Handy–Bessis bounds for the well 0.25x⁴ − 0.25x³ + x² + x

A particle on the whole line has H = p² + V, with V = 0.25x⁴ − 0.25x³ + x² + x and ħ = 2m = 1. Bound the lowest level, E₀.

Bounds, including derived ones, are rounded outwards (lower ones down, upper ones up). Widths come from the printed numbers.

The lowest state has no node, so μₜ = ∫xᵗψ dx are the moments of a positive measure. For a test function h, (H − E)h = R with
  R = −h″ + (0.25x⁴ − 0.25x³ + x² + x − E)h.
At E = E₀, ∫Rψ dx = 0. Taking h = xᵗ gives
  0.25μₜ₊₄ − 0.25μₜ₊₃ + μₜ₊₂ + μₜ₊₁ − Eμₜ − t(t − 1)μₜ₋₂ = 0
With μ₀ = 1, in terms of E, μ₁, μ₂ and μ₃,
  μ₄ = 4E − 4μ₁ − 4μ₂ + μ₃
  μ₅ = 4E − 4μ₁ + 4Eμ₁ − 8μ₂ − 3μ₃
  μ₆ = 8 − 12E + 12μ₁ + 4Eμ₁ + 8μ₂ + 4Eμ₂ − 11μ₃
  μ₇ = 8 − 44E + 68μ₁ − 12Eμ₁ + 56μ₂ + 4Eμ₂ − 3μ₃ + 4Eμ₃

Their Hankel matrix must be positive. For instance,
  μ₂μ₄ − μ₃² = 4Eμ₂ − 4μ₁μ₂ − 4μ₂² + μ₂μ₃ − μ₃² ≥ 0
Where that fails, some h has R > 0, which the integral above forbids at E₀. At E = 0.4,
  h = x⁴ − 10x² + 30
  h″ = 12x² − 20
  R = 0.25x⁸ − 0.25x⁷ − 1.5x⁶ + 3.5x⁵ − 2.9x⁴ − 17.5x³ + 22x² + 30x + 8
R is positive, with minimum 0.34 at x ≈ −0.469. As h > 0 too, the local energy E + R/h exceeds E, and E₀ > 0.4 (Barta).
At E = 1.5,
  h = x⁶ + 2x⁵ − 10x⁴ − 13x³ + 47x² + 30x − 70
  h″ = 30x⁴ + 40x³ − 120x² − 78x + 94
  R = 0.25x¹⁰ + 0.25x⁹ − 2x⁸ + 2.25x⁷ + 5.5x⁶ − 30.25x⁵ − 6x⁴ + 74x³ + 9.5x² − 37x + 11
R is positive, with minimum 2.0 at x ≈ 0.393. Here h changes sign at x ≈ −1.93 and 1.23. Kept only where h < 0, so that hR < 0, the test function is a trial state of energy below E, so E₀ < 1.5.
The table has the best bounds found as more moments are used, each with an exactly checked h. Diagonalization guides the search for E. The interval's width is relative to the first excitation energy, E₁ − E₀ ≈ 2.60.

moments up to | matrix size | E₀ | width | seconds
x⁴ | 3 | ≥ −0.3 | — | 0.02
x⁶ | 4 | ≥ −0.3 | — | 0.03
x⁸ | 5 | ≥ 0.62 | — | 0.03
x¹⁰ | 6 | [0.69, 1.41] | 0.28 | 0.04
x¹² | 7 | [0.94, 1.25] | 0.12 | 0.05
x¹⁴ | 8 | [1.023, 1.12] | 0.037 | 0.05
x¹⁶ | 9 | [1.035, 1.069] | 0.013 | 0.06
x²⁰ | 11 | [1.0559, 1.0599] | 0.0015 | 0.09
x²⁴ | 13 | [1.05856, 1.05899] | 1.7×10⁻⁴ | 0.1
x²⁸ | 15 | [1.058735, 1.058784] | 1.9×10⁻⁵ | 0.1
x³² | 17 | [1.0587449, 1.0587501] | 2.0×10⁻⁶ | 0.1
x⁴⁰ | 21 | [1.05874697, 1.05874704] | 2.7×10⁻⁸ | 0.3

Any positive factor may multiply both the measure and the test function, which changes the recursion. With moments up to x¹⁴, and factors scaled to the diagonalized state's size:

factor | E₀ | width
exp(−0.2x²) | [1.0542, 1.075] | 0.0080
exp(−0.6x²) | [1.0575, 1.05915] | 6.3×10⁻⁴
exp(−1.5x²) | [−3.4, 1.073] | 1.7

With the factor exp(−0.6x²),
  R = −h″ + 2.4xh′ + (0.25x⁴ − 0.25x³ − 0.44x² + x + 1.2 − E)h
  0.25μₜ₊₄ − 0.25μₜ₊₃ − 0.44μₜ₊₂ + μₜ₊₁ + [1.2(2t + 1) − E]μₜ − t(t − 1)μₜ₋₂ = 0
At E = 1.03,
  h = x⁶ + x⁵ − 10x⁴ + 8x³ + 20x² − 80x + 245
  h′ = 6x⁵ + 5x⁴ − 40x³ + 24x² + 40x − 80
  h″ = 30x⁴ + 20x³ − 120x² + 48x + 40
  R = 0.25x¹⁰ − 3.19x⁸ + 5.06x⁷ + 22.97x⁶ − 26.35x⁵ − 47.25x⁴ + 32.91x³ + 31.6x² − 8.6x + 1.65
R is positive, with minimum 1.1 at x ≈ 0.119. Also h > 0, so E₀ > 1.03.
At E = 1.1,
  h = x⁴ − x³ − 1.6x² + 8.5x − 25
  h′ = 4x³ − 3x² − 3.2x + 8.5
  h″ = 12x² − 6x − 3.2
  R = 0.25x⁸ − 0.5x⁷ − 0.59x⁶ + 3.965x⁵ + 1.029x⁴ − 6.39x³ − 0.34x² + 2.25x + 0.7
R is positive, with minimum 0.14 at x ≈ −0.375. Here h changes sign at x ≈ −2.52 and 2.24, so E₀ < 1.1.

moments up to | E₀ with this factor | width | seconds
x⁴ | ≥ 0.2 | — | 0.01
x⁶ | [0.92, 1.7] | 0.30 | 0.02
x⁸ | [0.93, 1.089] | 0.061 | 0.02
x¹⁰ | [1.039, 1.075] | 0.014 | 0.03
x¹² | [1.0574, 1.066] | 0.0033 | 0.03
x¹⁴ | [1.0575, 1.05915] | 6.3×10⁻⁴ | 0.03
x¹⁶ | [1.05852, 1.05888] | 1.4×10⁻⁴ | 0.04
x²⁰ | [1.058735, 1.0587520] | 6.5×10⁻⁶ | 0.06
x²⁴ | [1.05874689, 1.0587478] | 3.5×10⁻⁷ | 0.08

Together, these bounds put E₀ in [1.05874697, 1.05874704]. E₀ is concave in the coefficient of x² in V, with slope ⟨x²⟩. The same method gives E₀ ≥ 1.0150393 at 0.9 and E₀ ≥ 1.1011343 at 1.1. The chords to E₀ ≤ 1.05874704 at 1 put ⟨x²⟩ in [0.423, 0.438], and diagonalization gives 0.430.

Perturbation theory about the oscillator 1.44x², whose lowest state is exp(−0.6x²), multiplies that state by 1 + h₁ + h₂ + …, with
  h₁ = (−1900x + 153x² + 200x³ − 150x⁴)/5760
  h₂ = (12000x + 1028630x² − 59800x³ − 193947x⁴ + 170400x⁵ + 14700x⁶ − 20000x⁷ + 7500x⁸)/22118400
Its partial sums, of the terms as rounded, compare with the best bounds on E₀ as follows.

order | energy term | sum | (sum − nearer bound)/(E₁ − E₀)
0 and 1 | 1.146875 | 1.146875 | 0.034
2 | ≈ −0.093011 | 1.053864 | −0.0019
3 | ≈ 0.005309 | 1.059173 | 1.6×10⁻⁴
4 | ≈ −0.001764 | 1.057409 | −5.1×10⁻⁴
5 | ≈ 0.002957 | 1.060366 | 6.2×10⁻⁴
6 | ≈ −0.003965 | 1.056401 | −9.0×10⁻⁴

Let E* be the lowest level for V = 0.25x⁴ − 0.25x³ + x² + 0.5x. With test functions exp(−0.6x²) h,
  R = −h″ + 2.4xh′ + (0.25x⁴ − 0.25x³ − 0.44x² + 0.5x + 1.2 − E)h
  0.25μₜ₊₄ − 0.25μₜ₊₃ − 0.44μₜ₊₂ + 0.5μₜ₊₁ + [1.2(2t + 1) − E]μₜ − t(t − 1)μₜ₋₂ = 0
  μ₄ = −4.8 + 4E − 2μ₁ + 1.76μ₂ + μ₃
  μ₅ = −4.8 + 4E − 16.4μ₁ + 4Eμ₁ − 0.24μ₂ + 2.76μ₃
  μ₆ = (−3280 + 6900E − 12450μ₁ + 2500Eμ₁ − 13214μ₂ + 2500Eμ₂ + 1575μ₃)/625
At E = 1,
  h = x² − 3x + 20
  h′ = 2x − 3
  h″ = 2
  R = 0.25x⁶ − x⁵ + 5.31x⁴ − 3.18x³ − 5.3x² + 2.2x + 2
R is positive, with minimum 0.24 at x ≈ −0.592. Also h > 0, so E* > 1.
At E = 1.15,
  h = x⁴ − 1.2x³ − x² + 4.2x − 33
  h′ = 4x³ − 3.6x² − 2x + 4.2
  h″ = 12x² − 7.2x − 2
  R = 0.25x⁸ − 0.55x⁷ − 0.39x⁶ + 2.328x⁵ + 0.19x⁴ − 2.798x³ − 0.23x² + 0.99x + 0.35
R is positive, with minimum 0.076 at x ≈ −0.424. Here h changes sign at x ≈ −2.39 and 2.69, so E* < 1.15.
Moments up to x²⁴ put E* in [1.13200088, 1.13200135], and E* − E₀ in [0.07325384, 0.07325438].